¹⁹N in the p1/2–s1/2–d5/2 shell model with pairing and quadrupole forces, spin 1/2

¹⁹N is modelled as one proton and six neutrons outside an inert ¹²C core, in the finite basis of the orbits 0p1/2, 1s1/2 and 0d5/2 at ε = 0, 3.1 and 3.9 MeV. They interact only through isovector pairing of time-reversed states, with G = 1 MeV (so that a J = 0 pair in one orbit gains (j + ½)G), and the force −0.4 MeV·(r₁r₂/b²)² P₂(cos θ₁₂) between distinct nucleons, for oscillator orbitals of length b. Bound E, the lowest of the 35 levels with spin I = 1/2 and either parity.

After allowing for any numerical error, bounds are rounded outwards (lower ones down, upper ones up). Gaps come from the printed numbers, and each set of other percentages is rounded to sum to 100%.

Diagonal elements of the interaction V, in MeV:
p1/2–p1/2, J = 0, 1: −1.00, 0
p1/2–s1/2, J = 0, 1: 0, 0 (T = 0) and 0, 0 (T = 1)
p1/2–d5/2, J = 2, 3: 0, 0 (T = 0) and 0, 0 (T = 1)
s1/2–s1/2, J = 0, 1: −1.00, 0
s1/2–d5/2, J = 2, 3: 0.16, −0.80 (T = 0) and −0.16, 0.80 (T = 1)
d5/2–d5/2, J = 0…5: −4.12, −0.74, −0.11, 0.46, 0.56, −0.40
Between J = 0 pairs in p1/2, s1/2, d5/2, V ≈ [−1.00, −1.00, −1.73; −1.00, −1.00, −3.12; −1.73, −3.12, −4.12].

Average over all determinants of protons (p1/2)¹, neutrons (p1/2)² (s1/2)² (d5/2)². Pair counts times means of the unrounded V, isospin 0 then 1, are 1.5·0 + 1.5·(−1.000) for p1/2–p1/2, 1·(−1.000) for s1/2–s1/2, 4·0.400 for s1/2–d5/2 and 1·0.024 for d5/2–d5/2, with a mean of 0 for the other 12 pairs. With Σε = 14, this centroid, taken without regard to spin, is 13.12.

H is the sum over 21 pairs of V + (ε₁ + ε₂)/6, whose lowest eigenvalues, with their (J, T), are at least −5.676 (0⁺, 1), −0.303 (3⁺, 0), −0.177 (1⁺, 0) and −0.150 (0⁺, 1). So E ≥ 21·(−5.676) ≥ −119.20. By Sasaki's bound one pair state holds at most (7 − 1)/2 = 3 pairs, so filling the multiplets gives E ≥ 9·(−5.676) + 12·(−0.303) ≥ −54.72.

Minimizing ⟨H⟩ over two-body density matrices that obey necessary conditions gives a lower bound. Coupled to good angular momentum, the matrix has 30 entries, with ⟨I²⟩ = 3/4 and ⟨T²⟩ ≥ 35/4. D, Q and G require ⟨O†O⟩ ≥ 0 for O = aa, a†a† and a†a, and T1 and T2 require ⟨O†O + OO†⟩ ≥ 0 for a†a†a† and a†a†a, in blocks labelled by the rank, parity and isospin of O. Where a row's optimum clearly violates a block not yet imposed, one is named. The last row gives up isospin averaging, to fix exactly Z = 1 valence proton.
conditions | blocks, largest size | E ≥ | gap | violated eigenvalue | time
D | 16, 3 | −66.950 | 931% | G(1⁺, 0): −3.4 | 30 ms
DQ | 32, 3 | −64.142 | 895% | G(0⁻, 0): −2.5 | 40 ms
DG | 36, 3 | −0.579 | 76% | T2(1/2⁻, 1/2): −0.24 | 40 ms
DQG | 52, 3 | −0.579 | 76% | T2(1/2⁻, 1/2): −0.24 | 40 ms
+T1 | 75, 8 | −0.553 | 76% | T2(1/2⁻, 1/2): −0.24 | 90 ms
+T2 | 102, 24 | 2.555 | 36% | – | 0.3 s
+sharp Z | 110, 48 | 5.335 | 0.27% | – | 2 s
From above, diagonalization in the better parity sector (156 states, 30 ms) gives 5.356. So 5.335 ≤ E ≤ 5.356 MeV, with the lower bound from the +sharp Z row, whose own certificate isn't printed. Gaps to that upper bound are shares of 7.764 MeV, the trial state's gain below the centroid.

In the trial state, the DQG certificate's squares make up its gap of 5.935 MeV (G 83%, D 17%). Of its 20 G blocks, these matter most. Listed, from unrounded values, are the lowest eigenvalue at the DQ optimum, the MeV lost if the block is dropped, its squares' value in the trial state, and the main transitions in its leading square.
block | eigenvalue | loss | value | transitions
(1⁺, 0) | −2.50 | 6.5 | 1.45 | 51% p1/2→p1/2, 26% s1/2→s1/2, 23% d5/2→d5/2
(3⁺, 0) | −0.93 | 4.0 | 0.003 | 48% d5/2→s1/2, 33% s1/2→d5/2, 19% d5/2→d5/2
(1⁻, 0) | −2.50 | 0.71 | 0.17 | 85% s1/2→p1/2, 15% p1/2→s1/2
(2⁺, 0) | −0.93 | 0.68 | <0.001 | 56% d5/2→s1/2, 44% s1/2→d5/2
(5⁺, 0) | −0.32 | 0.48 | <0.001 | 100% d5/2→d5/2
(3⁻, 0) | −0.93 | 0.48 | 0.33 | 88% d5/2→p1/2, 12% p1/2→d5/2
(0⁺, 1) | −0.03 | 0.42 | 2.17 | 46% d5/2→d5/2, 31% s1/2→s1/2, 23% p1/2→p1/2
(0⁻, 0) | −2.50 | 0.40 | 0.05 | 88% s1/2→p1/2, 12% p1/2→s1/2

The orbits' occupations (uncertified), and the number of pairs in the fullest J = 0 isotriplet:
optimum | p1/2 | s1/2 | d5/2 | pairs
DQ | 2.00 | 2.00 | 3.00 | 15.40
DQG | 1.95 | 1.54 | 3.51 | 2.44
+T1 | 1.94 | 1.52 | 3.55 | 2.44
+T2 | 2.47 | 1.33 | 3.20 | 2.12
diagonalization | 2.92 | 1.16 | 2.92 | 1.73

The lowest level of each of these spins, with the same H, has these two lower bounds and upper bound:
I | DQG | +T2, proton number fixed exactly | E ≤
1/2 | −0.58 | 5.33 | 5.36
3/2 | −0.25 | 5.80 | 10.72
5/2 | 0.32 | 6.72 | 8.49
7/2 | 1.16 | 8.10 | 12.04
9/2 | 2.34 | 10.01 | 12.04
11/2 | 4.04 | 12.47 | 16.20
13/2 | 6.27 | 15.73 | 16.15
Above the I = 1/2 level, I = 5/2 lies at 1.36 to 3.16, I = 3/2 lies at 0.44 to 5.39 and I = 7/2 lies at 2.74 to 6.71 MeV, and I = 9/2, 11/2 and 13/2 lie above it too.